A particle in a floor plan of six rectangles

· A B C D
E F · · ·

The columns are 1, 2, 3, 2 and 3 wide, and the rows, from the top, 4 and 1 high. Bound the lowest eigenvalue λ of the continuum −∇² in the lettered region, with ψ = 0 on its walls. Which shared edges matter most to the lower bound?

Bounds are rounded outwards (lower ones down, upper ones up). Gaps and losses come from the printed bounds.

Enlarging the region lowers λ, so the enclosing 11×5 box gives λ ≥ π²(1/121 + 1/25) ≥ 0.4763. Rounding it into a disc of the same area 43 also lowers it (Faber–Krahn), so λ ≥ 2.4048²π/43 ≥ 0.4225. Along a wall-to-wall chord of length ℓ, the kinetic energy is at least π²/ℓ² per unit probability. Summed over the axis-parallel chords through a point, 1/ℓ² is 1/100 + 1/25 = 1/20 in A; 1/100 + 1/16 = 29/400 in B, C and D; 1/25 + 1/9 = 34/225 in F; 1/9 + 1 = 10/9 in E. So λ ≥ π²/20 ≥ 0.4934.

The inscribed 10×4 rectangle ABCD gives λ ≤ 29π²/400 ≤ 0.7156. A better trial state mixes the normalized ground states of two rectangles, each extended by zero: u₁ on ABCD (10×4, level 0.7156) and u₂ on AF (2×5, level 2.863). Where they overlap, (∫uᵢuⱼ, ∫∇uᵢ·∇uⱼ) is (0.162, 0.0800) for u₁u₂. These are rounded to the safe side, and ψ = 50u₁ + u₂ has ∫ψ² ≥ 2517.2 and ∫|∇ψ|² ≤ 1799.863, so λ ≤ 0.7151.

Hersch's method gives each shared edge its own number p, and adds p∫ψ² over that edge to the energy on one side and −p∫ψ² on the other, which changes nothing in total. Each rectangle then separates into intervals with these Robin coefficients at their ends (∞ at walls), and λ is at least the lowest rectangle's level. The table gives each interval's two coefficients and its ground state, with rounded constants and coordinates measured within the rectangle, and adds up the exact levels, each rounded down.

rectangle | x ends: ground state | y ends: ground state | level ≥
A | (∞, −0.316): sin(0.506x) | (1.355, ∞): sin(0.671(4−y)) | 0.2565 + 0.4495 = 0.7060
B | (0.316, 0.024): cos(0.298x − 0.81) | (∞, ∞): sin(πy/4) | 0.0889 + 0.6168 = 0.7057
C | (−0.024, 0.239): cos(0.298x + 0.080) | (∞, ∞): sin(πy/4) | 0.0887 + 0.6168 = 0.7055
D | (−0.239, ∞): sin(0.299(3−x)) | (∞, ∞): sin(πy/4) | 0.0891 + 0.6168 = 0.7059
E | (∞, −3.041): sinh(3.03x) | (∞, ∞): sin(πy) | −9.1612 + 9.8696 = 0.7084
F | (3.041, ∞): sin(1.36(2−x)) | (∞, −1.355): sinh(1.07y) | 1.8508 − 1.1437 = 0.7071

Hence λ ≥ 0.7055, set by C. Subdividing tightens this. Each row below uses the optimal p on its grid for the lower bound, and Rayleigh–Ritz with piecewise biquadratic functions for the upper one. Graded parts grow as 1:3:5:… from both ends.

parts per side | numbers p | functions | lower | upper | gap/upper | time
1 | 5 | 11 | 0.7057 | 0.7203 | 2.0% | 7 ms
2 equal | 34 | 69 | 0.7078 | 0.7160 | 1.1% | 10 ms
4 equal | 164 | 329 | 0.7094 | 0.7115 | 0.30% | 30 ms
8 equal | 712 | 1425 | 0.71021 | 0.71102 | 0.11% | 80 ms
8 graded | 712 | 1425 | 0.71058 | 0.71096 | 0.053% | 80 ms
16 graded | 2960 | 5921 | 0.71080 | 0.71091 | 0.015% | 0.3 s

The certificate's 0.7055 closes 98% of the gap between the chords' 0.4934 and the upper bound 0.71091.

The undivided rectangles give 0.7057 with optimal p. Here one edge at a time is held at p = 0, a plain Neumann cut, and the others are re-optimized.

edge | size of its best p | λ ≥ | loss
A–B | 0.32 | 0.6554 | 0.0503
C–D | 0.24 | 0.6599 | 0.0458
A–F | 1.36 | 0.6753 | 0.0304
B–C | 0.02 | 0.6972 | 0.0085
E–F | 3.04 | 0.7028 | 0.0029

The largest p, 3.04 at E–F, isn't the most needed: its two rectangles hold <0.1% of the best trial state, and those of A–B hold 52%.